Ground-state bootstrap of a Kerr oscillator and one linear mode with two-photon driving

Bosonic modes a and b have, with no cut-off on the number of quanta,
  H = a†²a² − 3a†a − (a†² + a²) + 4b†b + 2(a†b† + ab).
Bound its lowest eigenvalue E₀ on both sides.

Bounds, including derived ones, are rounded outwards (lower ones down, upper ones up). Widths and growth factors come from the printed numbers, and keep two significant digits.

Means are taken in a ground state, averaged over (a, b) → (−a, −b) and complex conjugation, so they are real. The equations of motion are
  [a, H] = 2a†a² − 2a† − 3a + 2b†
  [b, H] = 2a† + 4b
Stationarity, ⟨[O, H]⟩ = 0, gives
  O = a²: 4⟨a†a³⟩ − 4⟨a²⟩ − 4⟨a†a⟩ + 4⟨b†a⟩ − 2 = 0
  O = a†b: −2⟨a†b†a²⟩ + 2⟨a²⟩ + 2⟨ab⟩ + 7⟨b†a⟩ − 2⟨b²⟩ = 0
  O = ab: 2⟨a†a²b⟩ + 2⟨a†a⟩ + ⟨ab⟩ − 2⟨b†a⟩ + 2⟨b†b⟩ + 2 = 0
  O = b²: 4⟨b†a⟩ + 8⟨b²⟩ = 0
No operator lowers the ground energy, so ⟨O†[H, O]⟩ ≥ 0:
  O = a: −2⟨a†²a²⟩ + 2⟨a²⟩ + 3⟨a†a⟩ − 2⟨ab⟩ ≥ 0
  O = a†: 2⟨a†²a²⟩ − 2⟨a²⟩ + ⟨a†a⟩ + 2⟨ab⟩ − 3 ≥ 0
  O = b: −2⟨ab⟩ − 4⟨b†b⟩ ≥ 0
  O = b†: 2⟨ab⟩ + 4⟨b†b⟩ + 4 ≥ 0
  O = a†a: 4⟨a²⟩ − 2⟨ab⟩ ≥ 0
  O = a†b: 2⟨a†²b†a²b⟩ − 2⟨a†a²b⟩ − 2⟨b†a²b⟩ − 3⟨a†b†ab⟩ + 2⟨b†ab²⟩ − 4⟨ab⟩ − 7⟨b†b⟩ ≥ 0

For a short certificate, H equals −11.1 + Σ v†Gv, where the positive pivots of G's Gaussian elimination show that it is a sum of squares:
  v = (a², a†a, a†², 1), G = [0.1932, 0.1686, 0, −1.082; 0.1686, 0.7594, −0.1686, −2.4765; 0, −0.1686, 0.0474, 0.4192; −1.082, −2.4765, 0.4192, 10.0012], pivots ≈ 0.19, 0.61, 9.7×10⁻⁴, 0.099
    v†Gv = a†²a² − (a†² + a²) − 4.004a†a + 10.096
  v = (b, a†), G = [4, 2; 2, 1.004], pivots ≈ 4.0, 0.0040
    v†Gv = 1.004a†a + 2(a†b† + ab) + 4b†b + 1.004
So E₀ ≥ −11.1.

By themselves, squares O†O with O above weight 2 add nothing, since their leading terms can't cancel. They count in the rows that impose both ⟨O†O⟩ ≥ 0 and ⟨O†[H, O]⟩ ≥ 0. The weights are 1 for a and 2 for b. The table has the least and greatest ⟨H⟩ that the constraints allow, for all O up to a weight, from exactly checked semidefinite duals. The width between them is relative to 0.939, the best upper bound's gain over the best coherent state, whose energy is about −9.

constraints | free moments | lower | upper | width | seconds
squares only | 9 | −10.969 | none | — | 0.02
both, weight 2 | 9 | −10.969 | −3.999 | 7.4 | 0.05
both, weight 3 | 20 | −10.037 | −8.056 | 2.1 | 0.09
both, weight 4 | 35 | −9.9445 | −9.898 | 0.050 | 0.3
both, weight 5 | 58 | −9.93984 | −9.923 | 0.018 | 1
both, weight 6 | 86 | −9.9392525 | −9.925 | 0.015 | 5
both, weight 7 | 125 | −9.939247989 | −9.9392429 | 5.4×10⁻⁶ | 27

A trial state with 30 oscillator states a mode gives E₀ ≤ −9.939247985. With constraints left out at weight 5, each bound's distance from the opposite end of the best interval, [−9.939247989, −9.939247985], grows by the factor in brackets:

restriction | lower | upper
O above weight 2 only annihilates | −10.550 (×1000) | −4.786 (×320)
O above weight 2 has at most one creation operator | −9.9463 (×12) | −9.871 (×4.2)
no O above weight 2 mixes modes | −9.965 (×43) | −9.520 (×26)
⟨O†[H, O]⟩ ≥ 0 only to weight 4, stationarity kept | −9.9416 (×4.0) | −9.917 (×1.4)
⟨O†O⟩ only to weight 4 | −9.94008 (×1.4) | −9.923 (×1.0)

With ⟨H⟩ at most the trial state's energy, the constraints bound other means, beside uncertified values.

mean of | certified at weight 5 | an optimum with squares only
a†a | [3.1893, 3.1928] | 3.25
b†b | [0.7892, 0.7903] | 1.06
a†²a² | [8.822, 8.835] | 8.56
a†² + a² | [5.4731, 5.4751] | 5.52
a†b + b†a | [−2.8968, −2.8953] | −2.76
a†b† + ab | [−3.4402, −3.4388] | −4.25
a†b†ab | [2.9729, 2.9752] | not fixed

The best coherent state, rounded to a = −1.7 and b = 0.9, gives E₀ ≤ −8.977. The ratio ⟨a†²a²⟩/⟨a†a⟩² is in [0.8654, 0.8686], so the number distribution is narrower than Poisson's. The covariance of a†a and b†b is positive, in [0.4496, 0.4583].